The 5pπ level of BeLi⁶⁺ at R = 1.2 bohr

An electron in ℝ³ has H = −½Δ − 4/r_A − 3/r_B in atomic units, with A and B fixed 1.2 apart. In ξ = (r_A+r_B)/1.2 and η = (r_B−r_A)/1.2, 5pπ has axial angular momentum m = 1, 3 nodes in ξ and no node in η. We enclose the 5pπ eigenvalue E.

Bounds are rounded outwards (lower ones down, upper ones up). Gaps and percentages come from the printed numbers, unless stated otherwise.

At R = 0 the level is the 5p state of charge 7, at −49/50. At large R, 5pπ becomes A's n = 5 parabolic state with n₁ = 3, n₂ = 0, at −8/25.

With E = −(25/18)p², 2r_Ar_B(H−E) splits into
X = −∂(ξ²−1)∂ + 1/(ξ²−1) + p²(ξ²−1) − 8.4ξ on ξ > 1 and Y = −∂(1−η²)∂ + 1/(1−η²) + p²(1−η²) − 1.2η on |η| < 1.
Let α be X's fourth eigenvalue, and β Y's lowest. Both grow with p, and they cancel at the p of 5pπ. So any p and λ with α ≥ λ ≥ −β prove E ≥ −(25/18)p², and the reverse inequalities prove the reverse.

For a lower bound take p = 0.9 and λ = −1, and put ν = 8.4/2p = 14/3 and x = 1.8(ξ−1). Expand in Laguerre functions, f = √x e^(−x/2) Σ cₖLₖ⁽¹⁾(x), whose squared norms go as the binomials C(k+1,1). X is the diagonal 3.6(k+1) − ν(ν−1) − 8.4, plus D†D with D = x d/dx + x/2 − 11/3, minus 0.9/(x+3.6). D†D is a sum of squares that link neighbouring k. The last term is −1/4 plus more squares, since f²x/(x+3.6) is the minimum of (f−d)² + xd²/3.6 over a second series d with coefficients dₖ. Dropping the squares that reach k ≥ 6 can only lower X + 1. It leaves a diagonal tail ≥ 0.438 and this form, exact in the proof and rounded here:
−21.16c₀² − 35.12c₁² − 41.88c₂² − 41.44c₃² − 33.81c₄² − 18.97c₅² + (3.167c₀ + 2c₁)² + 2(2.167c₁ + 3c₂)² + 3(1.167c₂ + 4c₃)² + 4(0.1667c₃ + 5c₄)² + 5(−0.8333c₄ + 6c₅)² + 0.25(c₀ − d₀)² + 0.5(c₁ − d₁)² + 0.75(c₂ − d₂)² + (c₃ − d₃)² + 1.25(c₄ − d₄)² + 1.5(c₅ − d₅)² + 0.1389(d₀ − d₁)² + 0.4167(d₁ − d₂)² + 0.8333(d₂ − d₃)² + 1.389(d₃ − d₄)² + 2.083(d₄ − d₅)².
Gaussian elimination, here and below on the exact form, gives the pivots 0.389 (d₀), −11.0 (c₀), 1.01 (d₁), −17.9 (c₁), 1.83 (d₂), −10.1 (c₂), 2.86 (d₃), 26.3 (c₃), 4.03 (d₄), 70.2 (c₄), 2.50 (d₅), 152 (c₅). Each negative one counts an eigenvalue under λ, and with 3 negative pivots, α ≥ −1.

On series Σ (2l+1)uₗPₗ⁽¹⁾(η) of associated Legendre functions, Y − 1 has the form Σ C(l+1,2)[(2l+1)(l²+l−2.2)uₗ² + 1.2(l+2)(uₗ−uₗ₊₁)² + 0.81(l+2)(l+3)(uₗ−uₗ₊₂)²/(2l+3)]. Dropping the squares that reach l ≥ 3 leaves a tail ≥ 9.8 and this symmetric 2×2 band matrix:
l | diagonal | to l+1 | to l+2 | pivot
1 | 3 | −3.6 | – | 3.00
2 | 60.6 | – | – | 56.3
With no negative pivot, β ≥ 1 and E ≥ −(25/18)(0.9)² ≥ −1.13.

For an upper bound keep every square, but set the coefficients with k ≥ 6 or l ≥ 3 to zero, which can only raise α and β. At p = 0.78, λ = −2.45 and ν = 70/13, X + 2.45 gives
−26.69c₀² − 47.14c₁² − 61.35c₂² − 69.32c₃² − 71.05c₄² − 66.54c₅² + (3.885c₀ + 2c₁)² + 2(2.885c₁ + 3c₂)² + 3(1.885c₂ + 4c₃)² + 4(0.8846c₃ + 5c₄)² + 5(−0.1154c₄ + 6c₅)² + 6(−1.115c₅)² + 0.25(c₀ − d₀)² + 0.5(c₁ − d₁)² + 0.75(c₂ − d₂)² + (c₃ − d₃)² + 1.25(c₄ − d₄)² + 1.5(c₅ − d₅)² + 0.1603(d₀ − d₁)² + 0.4808(d₁ − d₂)² + 0.9615(d₂ − d₃)² + 1.603(d₃ − d₄)² + 2.404(d₄ − d₅)² + 3.365d₅²,
with pivots 0.410 (d₀), −11.5 (c₀), 1.08 (d₁), −21.0 (c₁), 1.98 (d₂), −18.2 (c₂), 3.11 (d₃), 10.2 (c₃), 4.37 (d₄), −0.557 (c₄), 5.96 (d₅), 143 (c₅), so α < −2.45. Y − 2.45 gives Σ C(l+1,2)[(2l+1)(l²+l−3.65)uₗ² + 1.2(l+2)(uₗ−uₗ₊₁)² + 0.6084(l+2)(l+3)(uₗ−uₗ₊₂)²/(2l+3)], which is about −2.5 at (u₁, u₂) = (10, 1). So β < 2.45 and E < −0.84.

Keeping N Laguerre and L Legendre terms, and tuning p, gives these bounds on E. The spreads are the distances between the two bounds on α, and on β, at the true p.
N | L | α spread | β spread | lower | upper | gap/(−E) | time
0 | 0 | – | – | −1.77 | none | – | 5 ms
5 | 2 | 8 | 0.5 | −1.22 | −0.84 | 45% | 8 ms
6 | 2 | 6 | 0.5 | −1.08 | −0.84 | 28% | 9 ms
8 | 2 | 2 | 0.5 | −0.895 | −0.847 | 5.7% | 8 ms
10 | 4 | 4×10⁻⁷ | 0.0001 | −0.8476698 | −0.8476634 | 0.00076% | 9 ms
10 | 6 | 4×10⁻⁷ | 5×10⁻⁹ | −0.847663511 | −0.847663494 | 2.0×10⁻⁶% | 8 ms
The first row, with no squares, solves 16p + 4.2/p − 17.64/p² = 7.85. With long cuts but one whole group of squares omitted, the bound is −1.60 without D†D (89% too low), −0.901 without 1.2(1−η) (6.3% too low), −0.871 without p²(1−η²) (2.8% too low) and −0.8524 without the differences of the dₖ (0.56% too low).

Uncertified, the eigenfunctions of X and Y for 5pπ have ⟨ξ⟩ = 4.055, ⟨ξ²⟩ = 30.58, ⟨η⟩ = 0.125 and ⟨η²⟩ = 0.214. So ⟨1/r_A⟩ = (5/3)(4.055 + 0.125)/(30.58 − 0.214) = 0.229, ⟨1/r_B⟩ = (5/3)(4.055 − 0.125)/(30.58 − 0.214) = 0.216. Their unrounded values give ⟨−½Δ⟩ = 0.717 and, by the virial theorem, dE/dR = 0.11.

Changing B's charge at R = 1.2, cuts that reach a gap of 0.01% before rounding give:
Z_B | p | N | L | E
0 | 0.48 | 12 | 5 | [−0.32001, −0.31999]
0.75 | 0.56 | 11 | 4 | [−0.43046, −0.43042]
1.5 | 0.63 | 10 | 4 | [−0.55494, −0.55491]
2.25 | 0.71 | 10 | 4 | [−0.69377, −0.69375]
3 | 0.78 | 9 | 4 | [−0.84767, −0.84766]
3.75 | 0.86 | 9 | 3 | [−1.0178, −1.0177]